Glauber dynamics of a lattice gas on the breathing kagome lattice

Every site of the breathing kagome lattice (each site has 2 up-triangle bonds and 2 down-triangle bonds) has a particle (●) or none (○). A configuration's weight has a factor 2 per up-triangle bond with both ends occupied, 1/4 per down-triangle bond with both ends occupied and 2/3 per particle. At rate 1 each site is redrawn given the rest. Bound the generator's least nonzero decay rate Δ, for all large periodic systems whose sides are multiples of 6 cells.

All bounds and ranges are rounded outwards (lower limits down, upper ones up). The percentage width comes from the printed bounds.

Dobrushin's bound. A one-site difference between two coupled copies heals at rate 1. It spreads to a neighbour no faster than its influence, the total variation by which it changes that neighbour's law. So Δ ≥ 1 − Σ influence. Throughout, outside neighbours are treated as independent, even if shared or adjacent, which only adds cases. A site's law, as one neighbour (the partner) changes, with one row for each value of its odds:
other neighbours | odds ●:○ without the partner | P(●) if the partner is ●, ○ | influence
up-triangle bond:
up-triangle ●, down-triangle ●● | 1:12 | 1/7, 1/13 | 6/91
up-triangle ●, down-triangle ●○ | 1:3 | 2/5, 1/4 | 3/20
up-triangle ●, down-triangle ○○ | 4:3 | 8/11, 4/7 | 12/77
up-triangle ○, down-triangle ●● | 1:24 | 1/13, 1/25 | 12/325
up-triangle ○, down-triangle ●○ | 1:6 | 1/4, 1/7 | 3/28
up-triangle ○, down-triangle ○○ | 2:3 | 4/7, 2/5 | 6/35
down-triangle bond:
up-triangle ●●, down-triangle ● | 2:3 | 1/7, 2/5 | 9/35
up-triangle ●●, down-triangle ○ | 8:3 | 2/5, 8/11 | 18/55
up-triangle ●○, down-triangle ● | 1:3 | 1/13, 1/4 | 9/52
up-triangle ●○, down-triangle ○ | 4:3 | 1/4, 4/7 | 9/28
up-triangle ○○, down-triangle ● | 1:6 | 1/25, 1/7 | 18/175
Here 1 − (2·6/35 + 2·18/55) gives Δ ≥ 1/385.

Pairs. Minus the generator is a sum H of projectors hₓ = 1 − (conditional average over site x), which commute unless adjacent, so H² ≥ H + Σ{h,h′} over bonds. Also {h,h′} ≥ −c(h + h′), with c the two sites' maximal correlation given the rest. The largest distinct values:
bond | their odds without each other | joint weights | c²
up-triangle | 2:3, 2:3 | [[8,6], [6,9]] | 36²/(14·15·14·15) = 36/1225
down-triangle | 8:3, 8:3 | [[16,24], [24,9]] | 432²/(40·33·40·33) = 324/3025
So the largest c on each bond equals the largest influence, and this gains nothing on Dobrushin.

The coefficient of h may depend on the other sites, which h leaves alone. An exact check shows {h,h′} + ah + a′h′ ≥ 0 with these a, listed by the site's odds without its partner, for partner ●, ○:
down-triangle bond: 2:3 → 0.41, 0.221; 8:3 → 0.362, 0.277; 4:3 → 0.444, 0.251; 1:3 → 0.332, 0.157; 1:6 → 0.216, 0.098
up-triangle bond: 1:12 → 0.007, 0.197; 4:3 → 0.14, 0.185; 1:24 → −0.027, 0.201; 2:3 → 0.148, 0.196; 1:3 → 0.125, 0.164; 1:6 → 0.068, 0.163
Over its bonds, a site's a add up, for example, to 2·0.41 + 2·0.007 = 0.834 amid up-triangle ●●, down-triangle ●●; 0.221 + 0.362 + 2·0.125 = 0.833 amid up-triangle ●●, down-triangle ●○; 2·0.277 + 2·0.14 = 0.834 amid up-triangle ●●, down-triangle ○○; 0.444 + 0.157 + 0.164 + 0.068 = 0.833 amid up-triangle ●○, down-triangle ●○; 2·0.251 + 0.185 + 0.148 = 0.835 amid up-triangle ●○, down-triangle ○○; 0.41 + 0.098 + 2·0.163 = 0.834 amid up-triangle ○○, down-triangle ●○; 2·0.221 + 2·0.196 = 0.834 amid up-triangle ○○, down-triangle ○○. The largest possible sum is 0.835, so Δ ≥ 0.165.

Clusters. A semidefinite program shares the products in H² among the bonds and the connected sets of k sites, so that each set's Σb{h,h′} + Σah is ≥ 0 for every boundary. Then Δ ≥ 1 − Σa, summed over the sets that contain a site.
k | shapes | boundary cases | Δ ≥ (each a constant) | Δ ≥ (each a depends on the neighbours) | unknowns in the latter | seconds
2 | 2 | 36 | 0.00259 | 0.167 | 22 | 0.05
3 | 3 | 176 | 0.356 | 0.415 | 83 | 0.4
4 | 4 | 678 | 0.367 | 0.425 | 162 | 9
Without the positive products of non-neighbours, k = 4 gives 0.417.

Upper bound. Δ ≤ ⟨H²⟩/⟨H⟩ for any test function. Take Σεₓuₓ, with u = 1, 0 on ●, ○ and ε having phases in multiples of π/3 whose differences have mean cosine 1 on up-triangle bonds and −1/2 on down-triangle bonds (averaging over the pattern's symmetric images gives every such bond that mean). With dₓ = hₓuₓ, the ratio is 1 + 2Σ_bonds Re(ε*ε′)⟨dd′⟩/Σ_sites |ε|²⟨d²⟩. Each average lies between its extremes over all boundary conditions of a surrounding patch:
patch | ⟨d²⟩ | ⟨dd′⟩ up-triangle | ⟨dd′⟩ down-triangle | Δ ≤
7 sites (0.03 s) | 0.139 to 0.204 | −0.0297 to −0.0153 | 0.0295 to 0.0569 | 0.706
10 sites (0.03 s) | 0.152 to 0.2 | −0.0288 to −0.0177 | 0.0312 to 0.0554 | 0.667
14 sites (0.05 s) | 0.169 to 0.197 | −0.0282 to −0.0203 | 0.0364 to 0.0529 | 0.610
20 sites (1 s) | 0.175 to 0.194 | −0.0274 to −0.023 | 0.0425 to 0.0503 | 0.544
Per cell, the last is 1 + (−6·0.023 − 3·0.0425)/(3·0.194). So 0.425 ≤ Δ ≤ 0.544, a width of 22% of the upper bound.